Slowest relaxation of a stirred mixture of 4 species

N particles react by
A + B ⇌ A + C, k = 1 forward, 1 back
A + D ⇌ 2B, k = 1 forward, 9 back
A + D ⇌ B + C, k = 1 forward, 9 back
2B ⇌ B + C, k = 1 forward, 1 back
2B ⇌ 2C, k = 1 forward, 1 back
B + C ⇌ 2C, k = 1 forward, 1 back
B + D ⇌ C + D, k = 1 forward, 1 back
at rates k·nn′/N, or k·n(n − 1)/N for like reactants. Bound the master equation's least nonzero decay rate Δ, over all compositions, as N → ∞.

All bounds are rounded outwards (lower ones down, upper ones up). The percentage width comes from the printed bounds.

Write dp/dt = −Hp/N. Detailed balance holds at A:B:C:D = 3:1:1:3, so H is similar to a sum of positive terms hᵢⱼ, one for each pair of particles. It conserves n(B) + n(C) + 2n(D). Two particles: H = [[1,−1], [−1,1]] on AB,AC; H = [[2,−18,−9,0], [−1,22,−1,−2], [−1,−2,11,−2], [0,−2,−1,4]] on AD,BB,BC,CC; H = [[1,−1], [−1,1]] on BD,CD; and H = 0 on any other pair. So a pair term has norm at most 23.101.

Upper bounds. The fractions obey a′ = −2ad + 9b² + 9bc, b′ = −ab + ac + 3ad − 21b² − 9bc − bd + 3c² + cd, c′ = ab − ac + ad + 3b² − 9bc + bd − 3c² − cd, d′ = −2ad + 9b² + 9bc. Near an equilibrium, linear observables are eigenfunctions up to an error of order 1/√N, so each nonzero eigenvalue x of the linearized dynamics is at least Δ. Among the species present, its matrix is minus the Jacobian. For absent species it is instead minus the rate matrix of one such particle in that background, which counts as lost when a reaction leaves two of them. A search for equilibria with low x gave these examples. By composition A:B:C:D,
1:0:0:0 has [[0,0,0,0], [0,1,−1,0], [0,−1,1,0], [0,0,0,2]], x²(x − 2)² = 0, so Δ ≤ 2.
0:0:0:1 has [[2,0,0,0], [0,1,−1,0], [0,−1,1,0], [0,0,0,0]], x²(x − 2)² = 0, so Δ ≤ 2.
36:2:2:1 has [[2,−54,−18,72], [−3,139,−31,−108], [−1,−31,67,−36], [2,−54,−18,72]]/41, x²(1681x² − 11480x + 16936) = 0, so Δ ≤ (140 − 6√74)/41 ≤ 2.156.
3:1:1:3 has [[6,−27,−9,6], [−9,57,−3,−9], [−3,−3,21,−3], [6,−27,−9,6]]/8, x²(x − 3)(4x − 33) = 0, so Δ ≤ 3.
3:2:2:12 has [[24,−54,−18,6], [−36,117,−9,−9], [−12,−9,45,−3], [24,−54,−18,6]]/19, x²(361x² − 3648x + 7344) = 0, so Δ ≤ (96 − 12√13)/19 ≤ 2.776.

Lower bounds. H² sums products of pair terms that coincide (≥ 0), share one particle (T) or are disjoint (R ≥ 0). If T + tR ≥ κH for n particles and some fixed t, averaging over the n-subsets of N particles gives T + tR(n − 3)/(N − 3) ≥ κH(N − 2)/(n − 2). For large N the left side is at most H², so Δ ≥ κ/(n − 2). For n = 3, κ is the least generalized eigenvalue away from the zero mode. On the classes of connected states on which H acts, leaving out repeated spectra:
AAB,AAC: H = [[2,−2], [−2,2]], T = [[4,−4], [−4,4]], κ = 2
AAD,ABB,ABC,ACC: H = [[4,−18,−9,0], [−2,24,−2,−2], [−2,−4,13,−4], [0,−2,−2,6]], T = [[8,−54,−18,18], [−6,112,−28,−2], [−4,−56,65,−38], [2,−2,−19,22]], 43κ³ − 493κ² + 1549κ − 1119 = 0, κ = 1.029
ABD,ACD,BBB,BBC,BCC,CCC: H = [[4,−2,−54,−18,0,0], [−2,4,0,−18,−18,0], [−1,0,66,−2,−2,0], [−1,−1,−6,44,−4,−6], [0,−1,−6,−4,26,−6], [0,0,0,−2,−2,12]], T = [[57,6,−2430,−522,162,108], [6,21,324,−342,−270,54], [−45,6,2910,−150,−126,24], [−29,−19,−450,1236,−168,−162], [9,−15,−378,−168,444,−126], [2,1,24,−54,−42,102]], κ = −0.07680
That proves nothing.
For n = 4, t = 1, κ is the least generalized eigenvalue away from the zero mode. On the classes of connected states on which H acts, leaving out repeated spectra:
AAAB,AAAC: H = [[3,−3], [−3,3]], T + R = [[12,−12], [−12,12]], κ = 4
AAAD,AABB,AABC,AACC: H = [[6,−18,−9,0], [−3,26,−3,−2], [−3,−6,15,−6], [0,−2,−3,8]], T + R = [[24,−108,−36,36], [−18,236,−64,0], [−12,−128,146,−92], [6,0,−46,56]], 33κ³ − 716κ² + 4362κ − 6556 = 0, κ = 2.244
AABD,AACD,ABBB,ABBC,ABCC,ACCC: H = [[7,−3,−54,−18,0,0], [−3,7,0,−18,−18,0], [−2,0,69,−3,−2,0], [−2,−2,−9,47,−6,−6], [0,−2,−6,−6,29,−9], [0,0,0,−2,−3,15]], T + R = [[134,0,−2700,−558,216,108], [0,62,432,−396,−342,108], [−100,16,3378,−254,−128,36], [−62,−44,−762,1574,−310,−168], [24,−38,−384,−310,656,−276], [4,4,36,−56,−92,192]], κ = 2.376
the 9 states connected to AADD: κ = 2.750
So Δ ≥ 1.12.

Lower bounds on Δ as n grows. Knabe's version uses only the n-particle gap ε and the pair term's norm, and the other columns are κ/(n − 2):
n | largest matrix | gap ε of H ≥ | Knabe (ε − 23.101)/(n − 2) | t = 0 | t = 1 | t = 100 | seconds
3 | 6 | 4 | none | fails (≈ −0.077) | fails (≈ −0.077) | fails (≈ −0.077) | 0.03
4 | 9 | 6 | none | 0.902 | 1.12 | 1.30 | 0.07
5 | 12 | 8 | none | 1.11 | 1.18 | 1.34 | 0.09
7 | 20 | 12 | none | 1.23 | 1.28 | 1.38 | 0.1
10 | 36 | 17.17 | none | 1.32 | 1.36 | 1.43 | 0.2
15 | 72 | 25.49 | 0.183 | 1.41 | 1.45 | 1.49 | 0.4
25 | 182 | 42.57 | 0.846 | 1.52 | 1.54 | 1.56 | 2

So 1.56 ≤ Δ ≤ 2, a width of 22% of the upper bound. A worst state (uncertified) at n = 25, t = 100 has mean composition 94:1:3:2%, against 100:0:0:0% for the nearest tied best equilibrium above.